Rydberg blockade on a triangulated polyhedron with 17 vertices, at detuning Δ = 2

Among 17 atoms, the blockaded pairs are the path 1–2–…–17, 1–4, 1–6, 1–7, 2–4, 2–7, 2–16, 2–17, 3–12, 3–16, 4–6, 4–12, 5–11, 5–12, 6–9, 6–11, 7–9, 7–17, 8–14, 8–17, 9–11, 9–14, 10–13, 10–14, 11–13, 12–16, 13–15, 13–16, 14–17, 15–17. No such pair may be doubly excited. In units of half the Rabi frequency, H = −Σ σˣᵢ − Δk on the allowed configurations, where k counts excited atoms and Δ = 2. Bound the lowest energy E₀.

Bounds, including those on Hψ/ψ, ⟨k⟩ and the cliques' levels, are rounded outwards (lower ones down, upper ones up) unless marked ≈. Widths come from the printed bounds.

Keeping the blockade only inside the cliques {1,6,7}, {2,3,16}, {4,5,12}, {8,14,17}, {9,10,11}, {13,15} enlarges the space, which can only lower the energy. Each clique is then a superatom whose drive grows as √size, with lowest level −(2 + √(4 + 4×3))/2 = −3 and −(2 + √(4 + 4×2))/2 > −2.733, so E₀ ≥ −5×3 − 2.733 = −17.733.

Off-diagonal elements are ≤ 0, so E₀ ≥ min Hψ/ψ for any ψ > 0 (Barta). The N(k) configurations with k excitations leave at most F(k) atoms free to be excited. Take ψ = 1.04ᵏ. Then Hψ/ψ (last column) is lowest for an excited set that leaves the most free:
k | N | such a set | its free atoms | F | −k/1.04 − 2k − 1.04F ≥
0 | 1 | {} | {1…17} | 17 | −17.68
1 | 17 | {1} | {3,5,8…17} | 12 | −15.45
2 | 91 | {1,3} | {5,8,9,10,11,13,14,15,17} | 9 | −15.29
3 | 176 | {1,3,5} | {8,9,10,13,14,15,17} | 7 | −16.17
4 | 117 | {1,3,5,8} | {10,13,15} | 3 | −14.97
5 | 28 | {1,3,5,8,10} | {15} | 1 | −15.85
6 | 3 | {1,3,5,8,10,15} | {} | 0 | −17.77
So this ψ gives E₀ ≥ −17.77. From above, ψ = 3.4ᵏ weights the rows by N×11.56ᵏ, mostly k = 3 (1.8%), k = 4 (13.6%), k = 5 (37.7%) and k = 6 (46.8%). The unrounded weights give ⟨k⟩ ≥ 5.293, so E₀ ≤ −(2 + 2/3.4)⟨k⟩ ≤ −13.69.

Now let ψ be any function of k. Barta gives E₀ ≥ −15.71 if every ratio r(k) = ψ(k+1)/ψ(k) has F(k)r(k) ≤ 15.71 − 2k − k/r(k−1). Rounding each down:
  r(0) = 15.71/17 → 0.924
  r(1) = (15.71 − 2 − 1/0.924)/12 → 1.052
  r(2) = (15.71 − 4 − 2/1.052)/9 → 1.089
  r(3) = (15.71 − 6 − 3/1.089)/7 → 0.993
  r(4) = (15.71 − 8 − 4/0.993)/3 → 1.227
  r(5) = (15.71 − 10 − 5/1.227)/1 → 1.635
and finally 15.71 − 12 − 6/1.635 ≈ 0.040 ≥ 0. This is a tridiagonal eigenproblem with squared off-diagonals (k+1)F(k) = 17, 24, 27, 28, 15, 6. Rayleigh's upper bound replaces F(k) by its mean (k+1)N(k+1)/N(k), giving 17, 2²×91/17 ≈ 21.4, 3²×176/91 ≈ 17.4, 4²×117/176 ≈ 10.6, 5²×28/117 ≈ 5.98, 6²×3/28 ≈ 3.86.

Or each excited atom brings its own factor:
atoms | neighbours | factor | true occupation ≈
1, 3, 5, 8, 10, 15 | 1: {2,4,6,7} | 1.15 | 0.68
2, 6, 9, 12, 13, 17 | 2: {1,3,4,7,16,17} | 1.15 | 0.14
4, 14 | 4: {1,2,3,5,6,12} | 0.69 | 0.0004
7, 11, 16 | 7: {1,2,6,8,9,17} | 0.69 | 0.003
Of the 433 configurations, none is worse than the first of these three:
  none excited, all free: −12×1.15 − 5×0.69 ≥ −17.250
  {4,7,11,14,16} excited, none free: −10 − 5/0.69 ≥ −17.247
  {2,6,8,10,12,15} excited, none free: −12 − 6/1.15 ≥ −17.218
So E₀ ≥ −17.250, against −17.77 with one factor.

Barta's and Rayleigh's bounds, each optimized separately, with parameters counted after symmetry and widths relative to the 2.6141 that driving provably gains below −12:
  ψ(k), from the two tridiagonal eigenvalues (6 parameters): [−15.7033, −13.7579], 74%
  a factor per excited atom (4 parameters): [−17.2287, −14.5650], 102%
  × a function of k (9 parameters): [−15.5560, −14.5680], 38%
  × a factor per free atom (13 parameters): [−14.8064, −14.5837], 8.5%
  × second-neighbour pair factors (22 parameters): [−14.6460, −14.6123], 1.3%
  eigenvector (all 433 configurations): [−14.6142, −14.6141]

With 22 parameters, the ψ found by minimizing ⟨H⟩ has min Hψ/ψ ≈ −19.72, while Barta's best ψ has ⟨H⟩ ≈ −14.59.

Eigenvectors also give E₀ ≥ −13.4118 at Δ = 1.75 and −15.8699 at 2.25. By concavity in Δ, the ground state's ⟨k⟩ lies between 4(14.6141 − 13.4118) = 4.8092 and 4(15.8699 − 14.6141) = 5.0232.